Ground-state conditions on ⟨Z⟩ for the spin-1/2 XXZ model in a field on a modulated kagome lattice, J = (1, −0.4), Δ = 2, h = 3

Spins 1/2 with Pauli matrices X, Y, Z sit on an infinite kagome lattice with a periodic pattern of couplings. Its 2D cell has nine sites (A1 to A6, B1 to B3), and B2(0,1) is B2 shifted by (0,1) cells. Each cell's 18 bonds form two symmetry classes:
class 1, J₁ = 1: A1–A2, A1–A3, A2–A5, A3–A4, A4–A6, A5–A6 (making hexagons)
class 2, J₂ = −0.4: A1–B1, A1–B3, A2–B1, A2–B2, A3–B2(0,1), A3–B3, A4–B1(1,0), A4–B2(0,1), A5–B2, A5–B3(1,−1), A6–B1(1,0), A6–B3(1,−1) (making a connected net)
H = Σ J (XᵢXⱼ + YᵢYⱼ + Δ ZᵢZⱼ) − h Σ Zᵢ counts each bond once, with Δ = 2 and h = 3. Bound m(A), the mean of ⟨Z⟩ over the A sites, from both sides, for every periodic state that has the least energy per site, e.

Bounds and ranges are rounded outwards (lower ends down, upper ends up). Widths and percentages come from the printed numbers.

Let t₁, t₂ be the means of ⟨XX + YY⟩ over each class, z₁, z₂ those of ⟨ZZ⟩ over each class and m(A), m(B) those of ⟨Z⟩ over each letter's sites. Then e = (2/3)t₁ − (8/15)t₂ + (4/3)z₁ − (16/15)z₂ − 2m(A) − m(B). Averaged over spin rotations about z, a bond has ⟨XX⟩ = ⟨YY⟩ = t/2. A ground state is stationary, ⟨[H, O]⟩ = 0 for any local O. It is also stable, ⟨P†[H, P]⟩ ≥ 0, as no local operator P can lower its energy (Bratteli–Kishimoto–Robinson). Both conditions are linear in the state, so they survive averaging over symmetries.

Call A1 site 0 and its neighbours A2, A3, B1, B3 sites 1 to 4. Then
  [H, X₀]/2i = −3Y₀ + 2Y₀Z₁ + 2Y₀Z₂ − 0.8 Y₀Z₃ − 0.8 Y₀Z₄ − Z₀Y₁ − Z₀Y₂ + 0.4 Z₀Y₃ + 0.4 Z₀Y₄
  [H, Y₀]/2i = 3X₀ − 2X₀Z₁ − 2X₀Z₂ + 0.8 X₀Z₃ + 0.8 X₀Z₄ + Z₀X₁ + Z₀X₂ − 0.4 Z₀X₃ − 0.4 Z₀X₄
For P = aX₀ + ibY₀, stability reads a²(3m(A) − 4z₁ + 1.6 z₂ − t₁ + 0.4 t₂) + 2ab(−3 + 4m(A) − 1.6 m(B)) + b²(3m(A) − 4z₁ + 1.6 z₂ − t₁ + 0.4 t₂) ≥ 0 for all real a and b. In particular a = ±b gives 14m(A) − 8z₁ + 3.2 z₂ − 2t₁ + 0.8 t₂ − 6 − 3.2 m(B) ≥ 0 and −2m(A) − 8z₁ + 3.2 z₂ − 2t₁ + 0.8 t₂ + 6 + 3.2 m(B) ≥ 0.

Any state bounds e from above. These repeat a unit along the given cell vectors, perhaps with commuting or disjoint gates on top, so that interval arithmetic can evaluate them on the infinite lattice.
optimized unit | repeated by | e ≤
nine unentangled spins | (1,0) (0,1) | −2.8422
nine spins with 18 commuting gates exp(−iθSᶻSᶻ), one a bond, in local axes | (1,0) (0,1) | −2.9939
one 16-site and one 11-site cluster | (1,1) (1,−2) | −3.1628
one 9-site cluster joined by three 3-site gates | (1,0) (0,1) | −3.1646

The matrix ⟨P†Q⟩ over any list of operators is positive semidefinite in every state. A ground state averaged over symmetries keeps its energy, so entries can be equated under translations and 12 point operations, and many vanish or coincide by spin symmetries and time reversal. Optimizing over the remaining entries, or moments, is a semidefinite program, whose dual certificate is verified in interval arithmetic. Lists are centred on A1 and B1, with 1 included, and reach is the sum of an operator's sites' distances from the centre, in bonds. This positivity uses X, Y, Z to reach 3 (81+81); H's own bond strings to reach 3 (42+42); other Pauli strings on bonds to reach 3 (84+84); products of spins two steps apart to reach 2 (108+108). Stability uses X, Y, Z to reach 2 (39+39); bond strings to reach 1 (36+36). The equations come from those short products O of two listed operators whose commutator needs no new moment. Each row minimizes and maximizes m(A), and also e where no trial energy is assumed.
row | constraints | moments | equations | m(A) | width, of the possible 2 | e | seconds for m(A)
1 | positivity, and e at most the unentangled state's | 1458 | 0 | 0.068 to 0.884 | 41% | ≥ −3.1657 | 6
2 | positivity, and e at most the best trial state's | 1458 | 0 | 0.331 to 0.348 | 0.85% | ≥ −3.1657 | 7
3 | positivity and stationarity, with no trial state | 1458 | 65 | −1.000 to 1.000 | 100% | −3.1655 to 3.4695 | 4
4 | row 3, and stability for P on one site | 1458 | 65 | 0.096 to 1.000 | 45% | −3.1655 to −2.7270 | 6
5 | row 3, and stability for sums of one-site operators | 1458 | 65 | 0.121 to 0.891 | 39% | −3.1655 to −2.7386 | 7
6 | row 5, with bond strings in those sums | 1458 | 65 | 0.197 to 0.709 | 26% | −3.1655 to −2.8190 | 8
7 | row 6 without stationarity | 1458 | 0 | 0.170 to 0.709 | 27% | −3.1656 to −2.8106 | 7
8 | row 6, and e at most the best trial state's | 1458 | 65 | 0.331 to 0.346 | 0.75% | ≥ −3.1655 | 7
9 | row 8 with longer lists | 3436 | 200 | 0.332 to 0.338 | 0.30% | ≥ −3.1651 | 69

A row inherits any bound of a row whose constraints it includes, where that is tighter than its own solve gave. Row 9 takes H's own bond strings to reach 4 (54+54); other Pauli strings on bonds to reach 4 (108+108); three-spin products to reach 2 (162+162) for positivity and X, Y, Z to reach 3 (81+81); bond strings to reach 2 (54+54) for stability. The trial energy alone (row 2) leaves a window of 0.017, stability and stationarity alone (row 6) leave 0.512, and together (row 8) they leave 0.015. With no wavefunction at all, the conditions prove e ≤ −2.8190, which is weaker than even the unentangled state.

The rows' certificates aren't printed. Row 9 gives the best lower bound on e, and a trial state the best upper one. So −3.1651 ≤ e ≤ −3.1646. Diagonalizing 9 sites with periods (1,0) (0,1) gives an uncertified −3.1677, which the lower bound rules out for the infinite lattice.
The result is 0.332 ≤ m(A) ≤ 0.338, from row 9. The unentangled state has 0.767, which is ruled out, and the best trial state has 0.334. Row 8 also bounds other symmetry-averaged means:
mean | proved range
t₁ | −1.096 to −1.082
t₂ | 0.013 to 0.018
z₁ | −0.310 to −0.283
XX on A1–A4 (2 steps apart) | 0.310 to 0.321
XX on A1–A4(−1,0) (2 steps apart) | −0.077 to 0.093
XX on A1–A6 (3 steps apart) | −0.208 to −0.190

At other fields, row 6 needs no trial state to give:
h | m(A) | e | width of e's range, relative to its lower end
1 | −0.183 to 0.407 | −2.0933 to −1.1524 | 45%
2 | 0.008 to 0.510 | −2.6112 to −2.1850 | 16%
4 | 0.606 to 0.973 | −3.8223 to −3.7373 | 2.2%
5 | 0.999 to 1.000 | −4.7334 to −4.7333 | 0.0021%
7 | 0.999 to 1.000 | −6.7339 to −6.7329 | 0.015%